The occupation of 2π in CN⁻ from density matrices under an energy cap

CN⁻ has a bond of 1.17 Å, with z pointing from C to N. Ĥ is the Coulomb Hamiltonian of 10 electrons (4 more are frozen) in 8 orbitals: 3σ² 4σ² 1π⁴ 5σ² of Hartree–Fock (RHF) in aug-cc-pVDZ, and the 3 virtual combinations closest to the STO-3G space. Its rounded integrals define a finite-basis problem, not the continuum one. Energies are in mEh, with totals counted from E(RHF) = −92.324 Eh. The Fock levels are 3σ −933 (59% on N), 4σ −341 (75% on N), 1π −195 (60% on N), 5σ −192 (78% on C), 2π 607 (60% on C) and 6σ 1384 (56% on C). Percentages are uncertified weights of orbitals on atoms and, below, of vectors in excitations i → a of the RHF determinant (only the largest are listed).

ψ is the lowest of 328 ¹A₁ states (in C₂v), and A is the occupation of 2π, the number of electrons in that shell. Operators are projected on these states. Enclose ⟨A⟩ in ψ by semidefinite programs over the 352 elements of the one- and two-electron density matrices, given the electron number N, the spin S and an upper bound U on the energy. Bounds are rounded outwards. Widths are taken from the printed bounds; other table entries, intermediate steps and diagnostics use unrounded values.

The one-electron matrix of A has the rounded eigenvalues 0 (×6), 1 (×2). Filling the unrounded ones from either end with 5 pairs gives A₋ = 0 ≤ A ≤ A₊ = 4. Every state has ⟨O†O⟩ ≥ 0 for O ~ aa (D), a†a† (Q) and a†a (G), and ⟨O†O + OO†⟩ ≥ 0 for aaa (T1) and a†aa (T2). For O ~ a†a that keep its spin and spatial symmetry, the eigenstate ψ also obeys 8 Brillouin equations ⟨[Ĥ, O]⟩ = 0 (B) and, being the lowest, stability, ⟨[O†, [Ĥ, O]]⟩ ≥ 0 (St). So ⟨A⟩ lies between the extremes of A over all density matrices that pass these tests and have ⟨Ĥ⟩ ≤ U; no gap is needed. With U = −110.24, from full CI, verified dual solutions give these intervals, whose widths are in units of 0.111, the distance from RHF's 0 to the uncertified true 0.111:
conditions | largest block | seconds | energy ≥ | ⟨A⟩ | width
D and occupations ≤ 2 | 16 | 0.34 | −5073 | [A₋, A₊] | 36
DQ | 16 | 0.55 | −585 | [0.00, 2.51] | 23
DQG | 24 | 1.2 | −118.0 | [0.06, 0.23] | 1.5
DQG + B | 24 | 1.2 | −118.0 | [0.06, 0.23] | 1.5
DQG + T1 + T2 | 160 | 29 | −110.83 | [0.094, 0.135] | 0.37
DQG + T1 + T2 + B | 160 | 27 | −110.83 | [0.094, 0.134] | 0.36

B removes under 3% of the DQG width. It cannot raise the energy bound, since the relaxed set is closed under orbital rotations. T1 and T2 take the distance from that bound to U from 7.76 to 0.59, for which a square-root law predicts a width of 0.17×√(0.59/7.76) ≈ 0.047; it is 0.041. Keeping occupations between 0 and 2, DQG + B gives [0.05, 0.25] without D, [0.03, 0.43] without Q and [0.00, 2.51] without G.

On states of this N and S, with the squares O†O sorted by O's spin, the DQG certificates read, with rounded multipliers, A − 0.06 ⪰ 0.00344(U − Ĥ) + squares, whose mean in ψ includes 55% from singlet G, 16% from singlet Q and 12% from triplet G; and 0.23 − A ⪰ 0.00681(U − Ĥ) + squares, whose mean in ψ includes 58% from singlet G, 22% from singlet Q and 13% from triplet G. DQG's extreme one-electron density matrices (uncertified) differ most in:
element | of A | at the minimum | in ψ | at the maximum
2π (one orbital) | 1 | 0.032 | 0.055 | 0.110
1π (one orbital) | 0 | 1.973 | 1.952 | 1.908
5σ | 0 | 1.990 | 1.987 | 1.974
4σ | 0 | 1.993 | 1.990 | 1.979
The minimum has |⟨[Ĥ, O]⟩| = 7.0 for the rotation of 1π into 2π, and a violated doublet T2 condition, led by a†(1π) a(1π) a(2π). The maximum has |⟨[Ĥ, O]⟩| = 6.4 for the rotation of 1π into 2π, and a violated doublet T2 condition, led by a†(1π) a(1π) a(2π).

Looser caps give these intervals, beside the extremes over genuine states under the same cap:
cap U | all ¹A₁ states (uncertified) | DQG | DQG + B | DQG + B + St
none | – | [A₋, A₊] | [A₋, A₊] | [A₋, A₊]
0 (RHF) | [0.00, 0.57] | [A₋, 0.65] | [A₋, 0.65] | [A₋, 0.65]
−103.2 (CISD) | [0.05, 0.19] | [0.04, 0.27] | [0.04, 0.27] | [0.04, 0.27]
−110.24 (full CI) | [0.1082, 0.1134] | [0.06, 0.23] | [0.06, 0.23] | [0.06, 0.23]